Klein–Gordon levels of a spinless particle in a Woods–Saxon well, from both sides

In the continuum in three dimensions (ħ = c = 1, unit mass), (E − V)²ψ = (1 − ∇²)ψ with V = −0.8/(1 + e^(r − 3)). Bound the lowest positive E for ℓ = 0 and ℓ = 1. Errors are relative to the binding energy 1 − E.

Bounds are rounded outwards (lower ones down, upper ones up). Errors come from the printed numbers.

In each sector, and for any φ(r), completing a square gives 1 − ∇² ≥ M = 1 + φ′ + (2ℓ + 2)φ/r − φ². A solution needs (E − V)² ≥ M somewhere, and V ≤ 0, so E ≥ inf L with L = V + √M. From above, a trial energy E < 1 is at or above the level once ⟨(E − V)²⟩ ≥ 1 + ⟨p²⟩ in some state, so any reduced radial function u gives E ≤ ⟨V⟩ + √(1 + ⟨p²⟩ − ⟨V²⟩ + ⟨V⟩²). From a simple start, and with coefficients from convex optimization, each step adds the term that does best and can be rounded and proved in interval arithmetic, with near ties going to the shorter formula. A few of the others, picked by rank, are compared with it, using unrounded and uncertified optima. The tables give L at a few radii, the lower bound's error, and the time to round and prove it. Errors are measured from the middle of a validated node count's interval.

Take ℓ = 0.
1. With φ = 0.5, M = 1/r + 0.75 and L ≥ 0.527, tightest at r ≈ 1.8.
2. Adding r/(25 + r²) removes 82% of the error. That gain would be 85% as large with r e^(−0.2r) and 14% with r/(0.2 + r). The constant drops out. With φ = 8r/(25 + r²), M = 1 + 24/(25 + r²) − 80r²/(25 + r²)² and L ≥ 0.617, tightest at r ≈ 2.1.
3. Adding r/(4 + r²) removes 48% of the error. That gain would be 96% as large with r/√(4 + r²) and 4.0% with r/(0.1 + r). With φ = 9.3r/(25 + r²) − 0.25r/(4 + r²), M = 1 − 0.75/(4 + r²) + 27.9/(25 + r²) + 0.4375r²/(4 + r²)² + 4.65r²/((25 + r²)(4 + r²)) − 105.09r²/(25 + r²)² and L ≥ 0.6262, tightest at r ≈ 0 and 2.5.
4. Adding r e^(−2r) removes 74% of the error. That gain would be 98% as large with r/√(0.25 + r²) and 85% with 1/(0.5 + r). With φ = 10.06r/(25 + r²) − 0.511r/(4 + r²) + 0.14r e^(−2r), φ′ + 2φ/r = 10.06(75 + r²)/(25 + r²)² − 0.511(12 + r²)/(4 + r²)² + 0.14(3 − 2r)e^(−2r) and L ≥ 0.6336, tightest at r ≈ 2.5 and 5.8.
A node count gives 0.636150 < E < 0.636151.
step | L(0.4) | L(1.1) | L(2) | L(3) | L(5) | error | time
1 | 1.058 | 0.592 | 0.533 | 0.641 | 0.879 | 30% | 30 ms
2 | 0.646 | 0.636 | 0.618 | 0.641 | 0.729 | 5.3% | 60 ms
3 | 0.6385 | 0.6443 | 0.6301 | 0.6309 | 0.6625 | 2.7% | 0.1 s
4 | 0.6536 | 0.6345 | 0.6352 | 0.6356 | 0.6376 | 0.70% | 0.2 s
u = r e^(−0.61r) has ⟨p²⟩ = 0.3721, ⟨V⟩ ≈ −0.4942 and ⟨V²⟩ ≈ 0.2857, so the root is about 1.1535 and E ≤ 0.660 (6.6%). u = r e^(−1.06√(r² + 9)) has ⟨p²⟩ ≈ 0.381651, ⟨V⟩ ≈ −0.527445 and ⟨V²⟩ ≈ 0.305183, so the root is about 1.163901 and E ≤ 0.63646 (0.085%). The Schrödinger level, near 0.6621 with its rest mass, is too high by about 7.1%.

Take ℓ = 1.
1. With φ = 0.63, M = 2.52/r + 0.6031 and L ≥ 0.768, tightest at r ≈ 2.3 and ∞.
2. Adding r/(25 + r²) removes 85% of the error. That gain would be 90% as large with r e^(−0.2r). The constant drops out. With φ = 8.8r/(25 + r²), M = 1 + 44/(25 + r²) − 95.04r²/(25 + r²)² and L ≥ 0.843, tightest at r ≈ 2.6.
3. Adding r/√(4 + r²) removes 48% of the error. That gain would be 46% as large with r/(2 + r). With φ = 11.4r/(25 + r²) − 0.272r/√(4 + r²), M = 1 − 1.36/√(4 + r²) − 0.073984r²/(4 + r²) + 57/(25 + r²) + 0.272r²/(4 + r²)^(3/2) + 6.2016r²/((25 + r²)√(4 + r²)) − 152.76r²/(25 + r²)² and L ≥ 0.8493, tightest at r ≈ 2.6 and 6.7.
A node count gives 0.856177 < E < 0.856178.
step | L(1) | L(1.9) | L(2.8) | L(4.1) | L(7) | error | time
1 | 1.063 | 0.789 | 0.786 | 0.904 | 0.967 | 61% | 20 ms
2 | 0.893 | 0.855 | 0.844 | 0.867 | 0.848 | 9.2% | 60 ms
3 | 0.8684 | 0.8561 | 0.8499 | 0.8638 | 0.8498 | 4.8% | 0.1 s
u = r² e^(−0.73r) has ⟨p²⟩ = 0.5329, ⟨V⟩ ≈ −0.3540 and ⟨V²⟩ ≈ 0.1683, so the root is about 1.2206 and E ≤ 0.867 (7.5%). u = r² e^(−1.08√(r² + 9)) has ⟨p²⟩ ≈ 0.573577, ⟨V⟩ ≈ −0.384413 and ⟨V²⟩ ≈ 0.181177, so the root is about 1.241037 and E ≤ 0.85663 (0.31%).

Without the node counts, the best bounds above put the step from one of these levels to the next between 0.212 and 0.224.